From DQG towards DQG+T1+T2, one inequality at a time: metaboric acid (HOBO) with B–O2 at 2.1 Å, (8e, 8o)

The model geometry is planar Cs, with these bond lengths in Å: B–O1 1.32; B–O2 1.21; O1–H 0.96. Angles: O1–B–O2 180°, H–O1–B 117°. From there B–O2 is set to 2.1 Å, the pieces moving rigidly. H is the Coulomb Hamiltonian of 8 electrons in the 8 natural orbitals of a ¹A′ CASSCF/cc-pVDZ solution, with 7 inner orbitals (6 a′, 1 a″) kept full. This finite model is defined by its integrals in double precision, and its lower bounds say nothing about the continuum.

Orbitals (Cs labels; main atomic weights):
1 (a′): σ(B–O1); O1 2p 68%, B 2s 13%
2 (a″): O2 2pπ
3 (a′): O2 2p
4 (a′): σ(B–O2); O2 2p 43%, B 2s 35%
5 (a′): σ*(B–O2); O2 2p 57%, B 2s 30%
6 (a′): in-plane π*(B–O); B 2p 70%, O2 2p 11%, non-valence 14%
7 (a″): π*(B–O); B 2p 61%, O1 2p 6%, non-valence 28%
8 (a′): σ*(B–O1); B 2p 36%, B 2s 13%, O1 2p 12%, non-valence 27%

The determinant Φ with occupations |22220000⟩ lies at −174.7703 hartree. E is H's lowest singlet eigenvalue, in millihartree (mEh) from there, and −E will be called the correlation energy. Starting from the DQG lower bound, how much does each short violated inequality of type T1 or T2 buy?

Energy bounds are rounded outwards (lower ones down, upper ones up). The gaps and percentages that follow come from the printed numbers.

⟨H⟩ is linear in the one- and two-electron density matrices (the moments), so its minimum under conditions that every state obeys is a lower bound, here certified in interval arithmetic. The minimizing moments are called the optimum. With annihilators a, occupations n = a†a and their total N, ⟨B†B⟩ ≥ 0 for any linear combination B of monomials aa (D), a†a† (Q) or a†a (G). For aaa (T1) or a†aa (T2), the three-electron terms cancel in ⟨B†B + BB†⟩ ≥ 0. The moments are spin-invariant, and obey the sum rules ⟨X(N − 8)⟩ = ⟨XS_z⟩ = 0 for X = 1 or a†a.

Full CI (924 ¹A′ functions) gives a state Ψ with the leading weights |22220000⟩ 0.859, |22202000⟩ 0.034, |22111100⟩ 0.034, |21211010⟩ 0.016, |21120110⟩ 0.011, |22020200⟩ 0.0096 and occupations 1.988, 1.944, 1.909, 1.854, 0.158, 0.086, 0.050, 0.011. Ψ proves E ≤ −175.16 and is numerically exact, so a lower bound's gap to that is its own slack. DQG gives E ≥ −193.12, a gap of 10% of the correlation energy, and DQG+T1+T2 gives E ≥ −177.27 (1.2%, in 4.1 s). Each step below finds a few monomials that expose a violation in the last optimum, imposes the condition on all their combinations (a small block of its matrix), and minimizes again. Progress is given as a share of the way from DQG to DQG+T1+T2. Moments are uncertified, and those of the DQG optimum include the occupations 1.985, 1.933, 1.886, 1.827, 0.191, 0.105, 0.060, 0.013.

Step 1. The optimum violates T1 on orbitals 3 [O2 2p], 4 [σ(B–O2)] and 6 [in-plane π*(B–O)]. Take B₁ = a₆↓a₄↑a₃↑ and B₂ = a₆↑a₄↓a₃↑ (braces are anticommutators).
rounded mean of | Ψ | DQG
{B₁†, B₁} = n₃↑n₄↑n₆↓ + (1−n₃↑)(1−n₄↑)(1−n₆↓) = 1 − n₃↑ − n₄↑ − n₆↓ + n₃↑n₄↑ + n₃↑n₆↓ + n₄↑n₆↓ | 0.014 | 0.006
{B₂†, B₂} = n₃↑n₄↓n₆↑ + (1−n₃↑)(1−n₄↓)(1−n₆↑) | 0.007 | 0.003
{B₁†, B₂} = [n₃↑ + (1−n₃↑)]a†₄↑a†₆↓a₆↑a₄↓ = a†₄↑a†₆↓a₆↑a₄↓ | 0.006 | 0.010
In the last column the cross term's size exceeds the Cauchy–Schwarz limit √(0.006×0.003) = 0.004. For B = B₁ − B₂, ⟨B†B + BB†⟩ = 0.006 + 0.003 − 2×0.010 = −0.011, against 0.009 in Ψ. Then E ≥ −193.04, up by 0.08, and 0.5% of the way.

Step 2. The optimum violates T2 on orbitals 3 [O2 2p], 4 [σ(B–O2)], 5 [σ*(B–O2)] and 6 [in-plane π*(B–O)]. Take B₁ = a†₅↓a₆↑a₄↑ and B₂ = a†₄↓a₄↑a₃↑.
rounded mean of | Ψ | after step 1
{B₁†, B₁} = n₄↑(1−n₅↓)n₆↑ + (1−n₄↑)n₅↓(1−n₆↑) = n₅↓ − n₄↑n₅↓ + n₄↑n₆↑ − n₅↓n₆↑ | 0.055 | 0.066
{B₂†, B₂} = n₃↑n₄↑(1−n₄↓) + (1−n₃↑)(1−n₄↑)n₄↓ | 0.015 | 0.007
{B₁†, B₂} = −[n₄↑ + (1−n₄↑)]a†₄↓a†₆↑a₅↓a₃↑ = −a†₄↓a†₆↑a₅↓a₃↑ | 0.020 | 0.028
In the last column the cross term's size exceeds the Cauchy–Schwarz limit √(0.066×0.007) = 0.021. For B = B₁ − 2B₂, ⟨B†B + BB†⟩ = 0.066 + 4×0.007 − 4×0.028 = −0.018, against 0.035 in Ψ. Then E ≥ −192.94, up by 0.10, and 1.1% of the way.

Step 3. The optimum violates T2 on orbitals 3 [O2 2p], 4 [σ(B–O2)], 5 [σ*(B–O2)] and 6 [in-plane π*(B–O)]. Take B₁ = a†₅↓a₆↑a₄↑, B₂ = a†₅↓a₅↑a₃↑ and B₃ = a†₅↓a₆↑a₅↑.
rounded mean of | Ψ | after step 2
{B₁†, B₁} = n₄↑(1−n₅↓)n₆↑ + (1−n₄↑)n₅↓(1−n₆↑) = n₅↓ − n₄↑n₅↓ + n₄↑n₆↑ − n₅↓n₆↑ | 0.0553 | 0.0654
{B₂†, B₂} = n₃↑n₅↑(1−n₅↓) + (1−n₃↑)(1−n₅↑)n₅↓ | 0.0332 | 0.0338
{B₃†, B₃} = n₅↑(1−n₅↓)n₆↑ + (1−n₅↑)n₅↓(1−n₆↑) | 0.0153 | 0.0143
{B₁†, B₂} = [(1−n₅↓) + n₅↓]a†₄↑a†₆↑a₅↑a₃↑ = a†₄↑a†₆↑a₅↑a₃↑ | −0.0366 | −0.0460
{B₁†, B₃} = [(1−n₅↓)n₆↑ − n₅↓(1−n₆↑)]a†₄↑a₅↑ = −(n₅↓ − n₆↑)a†₄↑a₅↑ | 0.0072 | 0.0187
{B₂†, B₃} = −[n₅↑(1−n₅↓) − (1−n₅↑)n₅↓]a†₃↑a₆↑ = −(n₅↑ − n₅↓)a†₃↑a₆↑ | −0.0011 | 0.0010
For B = B₁ + B₂ − B₃, the last column gives ⟨B†B + BB†⟩ = 0.0654 + 0.0338 + 0.0143 − 2×0.0460 − 2×0.0187 − 2×0.0010 = −0.0179, against 0.0184 in Ψ. Then E ≥ −192.79, up by 0.15, and 2.1% of the way.

Step 4. The optimum violates T2 on orbitals 2 [O2 2pπ], 4 [σ(B–O2)], 5 [σ*(B–O2)] and 7 [π*(B–O)]. Take B₁ = a†₅↓a₇↑a₄↑ and B₂ = a†₇↓a₇↑a₂↑.
rounded mean of | Ψ | after step 3
{B₁†, B₁} = n₄↑(1−n₅↓)n₇↑ + (1−n₄↑)n₅↓(1−n₇↑) = n₅↓ − n₄↑n₅↓ + n₄↑n₇↑ − n₅↓n₇↑ | 0.0539 | 0.0664
{B₂†, B₂} = n₂↑n₇↑(1−n₇↓) + (1−n₂↑)(1−n₇↑)n₇↓ | 0.0029 | −0.0008
{B₁†, B₂} = −[n₇↑ + (1−n₇↑)]a†₄↑a†₇↓a₅↓a₂↑ = −a†₄↑a†₇↓a₅↓a₂↑ | −0.0095 | −0.0140
The last column's −0.0008 for B₂ is already impossible, and the cross term makes it worse. For B = B₁ + 3B₂, ⟨B†B + BB†⟩ = 0.0664 − 9×0.0008 − 6×0.0140 = −0.0248, against 0.0230 in Ψ. Then E ≥ −192.58, up by 0.21, and 3.4% of the way.

Step 5. The optimum violates T1 on orbitals 3 [O2 2p], 4 [σ(B–O2)] and 6 [in-plane π*(B–O)]. Take B₁ = a₆↑a₄↓a₄↑ and B₂ = a₆↑a₃↓a₃↑.
rounded mean of | Ψ | after step 4
{B₁†, B₁} = n₄↑n₄↓n₆↑ + (1−n₄↑)(1−n₄↓)(1−n₆↑) = 1 − n₄↑ − n₄↓ − n₆↑ + n₄↑n₄↓ + n₄↑n₆↑ + n₄↓n₆↑ | 0.055 | 0.066
{B₂†, B₂} = n₃↑n₃↓n₆↑ + (1−n₃↑)(1−n₃↓)(1−n₆↑) | 0.008 | 0.002
{B₁†, B₂} = [n₆↑ + (1−n₆↑)]a†₄↑a†₄↓a₃↓a₃↑ = a†₄↑a†₄↓a₃↓a₃↑ | 0.017 | 0.020
In the last column the cross term's size exceeds the Cauchy–Schwarz limit √(0.066×0.002) = 0.011. For B = B₁ − 3B₂, ⟨B†B + BB†⟩ = 0.066 + 9×0.002 − 6×0.020 = −0.036, against 0.025 in Ψ. Then E ≥ −192.54, up by 0.04, and 3.7% of the way.

Step 6. The optimum violates T1 on orbitals 1 [σ(B–O1)], 6 [in-plane π*(B–O)] and 8 [σ*(B–O1)]. For B = a₈↑a₆↓a₁↑, {B†, B} = n₁↑n₆↓n₈↑ + (1−n₁↑)(1−n₆↓)(1−n₈↑) = 1 − n₁↑ − n₆↓ − n₈↑ + n₁↑n₆↓ + n₁↑n₈↑ + n₆↓n₈↑ has the mean 0.001 in Ψ, but −0.003 in that optimum. Then E ≥ −192.29, up by 0.25, and 5.2% of the way.

Step 7. The optimum violates T1 on orbitals 2 [O2 2pπ], 5 [σ*(B–O2)] and 7 [π*(B–O)]. Take B₁ = a₇↑a₅↓a₅↑ and B₂ = a₇↑a₂↓a₂↑.
rounded mean of | Ψ | after step 6
{B₁†, B₁} = n₅↑n₅↓n₇↑ + (1−n₅↑)(1−n₅↓)(1−n₇↑) = 1 − n₅↑ − n₅↓ − n₇↑ + n₅↑n₅↓ + n₅↑n₇↑ + n₅↓n₇↑ | 0.885 | 0.868
{B₂†, B₂} = n₂↑n₂↓n₇↑ + (1−n₂↑)(1−n₂↓)(1−n₇↑) | 0.005 | 0.000
{B₁†, B₂} = [n₇↑ + (1−n₇↑)]a†₅↑a†₅↓a₂↓a₂↑ = a†₅↑a†₅↓a₂↓a₂↑ | −0.059 | −0.056
In the last column B₂ has a mean square of about zero, which by Cauchy–Schwarz leaves no room for such a cross term. For B = B₁ + 10B₂, ⟨B†B + BB†⟩ = 0.868 + 100×0.000 − 20×0.056 = −0.252, against 0.205 in Ψ. Then E ≥ −192.23, up by 0.06, and 5.6% of the way.

Step 8. The optimum violates T2 on orbitals 2 [O2 2pπ], 3 [O2 2p], 4 [σ(B–O2)] and 6 [in-plane π*(B–O)]. Take B₁ = a†₂↓a₃↑a₂↑, B₂ = a†₄↓a₄↑a₃↑ and B₃ = a†₆↓a₆↑a₃↑.
rounded mean of | Ψ | after step 7
{B₁†, B₁} = n₂↑(1−n₂↓)n₃↑ + (1−n₂↑)n₂↓(1−n₃↑) = n₂↓ − n₂↑n₂↓ + n₂↑n₃↑ − n₂↓n₃↑ | 0.0146 | 0.0134
{B₂†, B₂} = n₃↑n₄↑(1−n₄↓) + (1−n₃↑)(1−n₄↑)n₄↓ | 0.0152 | 0.0107
{B₃†, B₃} = n₃↑n₆↑(1−n₆↓) + (1−n₃↑)(1−n₆↑)n₆↓ | 0.0074 | 0.0059
{B₁†, B₂} = −[n₃↑ + (1−n₃↑)]a†₂↑a†₄↓a₄↑a₂↓ = −a†₂↑a†₄↓a₄↑a₂↓ | 0.0051 | 0.0074
{B₁†, B₃} = −[n₃↑ + (1−n₃↑)]a†₂↑a†₆↓a₆↑a₂↓ = −a†₂↑a†₆↓a₆↑a₂↓ | −0.0016 | −0.0061
{B₂†, B₃} = [n₃↑ + (1−n₃↑)]a†₄↑a†₆↓a₆↑a₄↓ = a†₄↑a†₆↓a₆↑a₄↓ | 0.0057 | 0.0094
For B = B₁ − B₂ + B₃, the last column gives ⟨B†B + BB†⟩ = 0.0134 + 0.0107 + 0.0059 − 2×0.0074 − 2×0.0061 − 2×0.0094 = −0.0158, against 0.0124 in Ψ. Then E ≥ −191.81, up by 0.42, and 8.3% of the way.

Some later steps, taken in the same way:
step | type | the block's lowest eigenvalue | E ≥ | of the way | gap over −E
10 | T1 | −0.0015 | −191.58 | 9.7% | 9.4%
15 | T1 | −0.0013 | −191.10 | 13% | 9.1%
20 | T1 | −0.0011 | −190.88 | 14% | 9.0%
30 | T1 | −0.0013 | −190.29 | 18% | 8.6%
40 | T2 | −0.00044 | −189.93 | 20% | 8.4%

At step 10, withdrawing the block of step 1, 2, 3, 4, 5, 6, 7 or 8 would cost under 0.01, under 0.01, 0.26, 0.28, 0.05, 0.28, 0.15 or 0.20 mEh. After step 40, the whole matrices still have an eigenvalue of −0.011 in T1 and −0.015 in T2.